Weighted clusters for a compass-type model on the doubly decorated square lattice, K = (−1, −1)

Spins 1/2 with Pauli matrices σ = (X, Y, Z) sit on the infinite square lattice with two extra sites in a row on every bond. Its 2D cell has five sites (A, B1 to B4), and B2(1,0) is B2 shifted by (1,0) cells. Each cell's six bonds form two symmetry classes:
class 1, K₁ = −1: x-bonds A–B1, A–B2; y-bonds A–B3, A–B4 (making four-arm stars)
class 2, K₂ = −1: z-bonds B1–B2(1,0), B3–B4(0,1) (making dimers)
H = Σ K σᵞᵢσᵞⱼ counts each bond once. Here γ is the bond's own axis. Bound the ground-state energy per site, e.

Bounds are rounded outwards (lower ones down, upper ones up). Gaps and percentages come from the printed numbers.

Let k₁, k₂ be the means of ⟨σᵞσᵞ⟩ over each class. Then e = −0.8 k₁ − 0.4 k₂. A symmetry that permutes the bonds' axes permutes X, Y and Z with them, by a rotation that includes time reversal if the permutation is odd. A site's half of its bonds splits by axis into anticommuting sums, with norms (1, 1) at A and (0.5, 0.5) at B1. Their squares add, so e ≥ −(1/5)√(1² + 1²) − (4/5)√(0.5² + 0.5²) ≥ −0.8486.

Any state bounds e from above. These repeat a unit along the given cell vectors, perhaps with commuting or disjoint gates on top, so that interval arithmetic can evaluate them on the infinite lattice.
optimized unit | repeated by | e ≤
five unentangled spins | (1,0) (0,1) | −0.6 + 10⁻⁶
five spins with 6 commuting gates exp(−iθSᶻSᶻ), one a bond, in local axes | (1,0) (0,1) | −0.7196
one 15-site cluster | (1,0) (0,3) | −0.7129
one 15-site cluster joined by two 4-site, one 3-site and one 2-site gate | (1,1) (1,−2) | −0.7269

For Anderson's cluster bound, spread one cell's total couplings, −4 for k₁ and −2 for k₂, over the matching terms in a cluster, to make an operator W. Averaged over its symmetry copies, ⟨W⟩ = 5e in the ground state, so e ≥ λ/5 for its lowest eigenvalue λ. The weights can be tuned, and other terms added with weights that cancel over equivalent places, since neither changes that average. These are six of 43 clusters tried with tuned weights, each the best trade-off of bound and simplicity in its size range, except IV, picked as a weaker contrast:
I, A with three of its four neighbours and one further site: A, B1, B3, B4, B2(1,0)
II, B1 with its two neighbours and four further sites: B1, A, B2(1,0), B3, B4, B3(0,−1), B4(0,1)
III, A with its four neighbours and four further sites: A, B1, B2, B3, B4, B1(−1,0), B2(1,0), B3(0,−1), B4(0,1)
IV, a class-2 bond with its two neighbours and six further sites: B1, B2(1,0), A, A(1,0), B2, B1(1,0), B1(−1,0), B2(2,0), A(−1,0), A(2,0)
V, A with its four neighbours and six further sites: A, B1, B2, B3, B4, B1(−1,0), B2(1,0), B3(0,−1), B4(0,1), A(0,1), A(0,−1)
VI, A with its four neighbours and eight further sites: A, B1, B2, B3, B4, B1(−1,0), B2(1,0), B3(0,−1), B4(0,1), A(1,0), A(−1,0), A(0,1), A(0,−1)

The table has certified lower bounds on e, with the number of free weights in brackets. The gap is from a row's best bound to the best trial state's energy, relative to that energy's magnitude, 0.7269.
cluster | sites | bonds by class | equal weights | tuned weights | added pair terms | added four-site terms | gap | seconds
I | 5 | 3+1 | −0.9707 | −0.8486 (1) | −0.8486 (4) | none free | 17% | <0.1
II | 7 | 3+3 | −0.7946 | −0.7824 (2) | −0.7824 (14) | −0.7680 (64) | 5.7% | 0.3
III | 9 | 4+4 | −0.7622 | none free | none free | none free | 4.9% | 0.1
IV | 10 | 6+3 | −0.8945 | −0.8945 (3) | −0.8945 (27) | not run | 23% | 0.3
V | 11 | 6+4 | −0.8243 | −0.7622 (3) | −0.7622 (29) | not run | 4.9% | 1
VI | 13 | 8+4 | −0.8003 | −0.7559 (1) | −0.7559 (6) | not run | 4.0% | 7
On VI, tuned weights close 60% of the gap from −0.8003 and added pair terms none. The 9 sites of III beat the 10 of IV by 0.1323.

Number the sites of III from 1 to 9. Equal weights put −1 for k₁ on 1–2, 1–3, 1–4, 1–5; −0.5 for k₂ on 2–7, 3–6, 4–9, 5–8. Interval Cholesky factorization proves W ≥ −3.8107, so e ≥ −0.7622.

The best lower bound is the table's entry for VI with tuned weights, whose certificate isn't printed. So −0.7559 ≤ e ≤ −0.7269, which is 0.1269 to 0.1559 below the unentangled state's −0.6. Diagonalizing 10 sites with periods (1,1) (1,−1) gives an uncertified −0.7621, which the lower bound rules out for the infinite lattice.
uncertified mean | optimum of cluster VI | best trial state | difference × coefficient in e
k₁ | 0.6026 | 0.5721 | 0.0244
k₂ | 0.6844 | 0.6731 | 0.0045
The last column adds up to 0.0289, which differs from cluster VI's gap of 0.0290 owing to rounding.

Reusing cluster III, without added terms, at other values of K₂ gives these bounds, beside its uncertified means:
K₂ | e ≥ | k₁ | k₂
−1.75 | −0.9894 | 0.54 | 0.80
−1.5 | −0.9106 | 0.56 | 0.77
−1.25 | −0.8347 | 0.58 | 0.74
−0.75 | −0.6944 | 0.62 | 0.65
−0.5 | −0.6337 | 0.65 | 0.56
0 | −0.5657 | 0.71 | 0.00
Used as a trial state at another K₂, the original ground state has energy e + (0.4 k₂)(K₂ + 1), which can't be below that row's bound. Since e ≤ −0.7269, K₂ = −0.5 gives k₂ ≥ (−0.6337 + 0.7269)/0.2 ≥ 0.466 and K₂ = −1.75 gives k₂ ≤ (−0.9894 + 0.7269)/(−0.3) ≤ 0.875.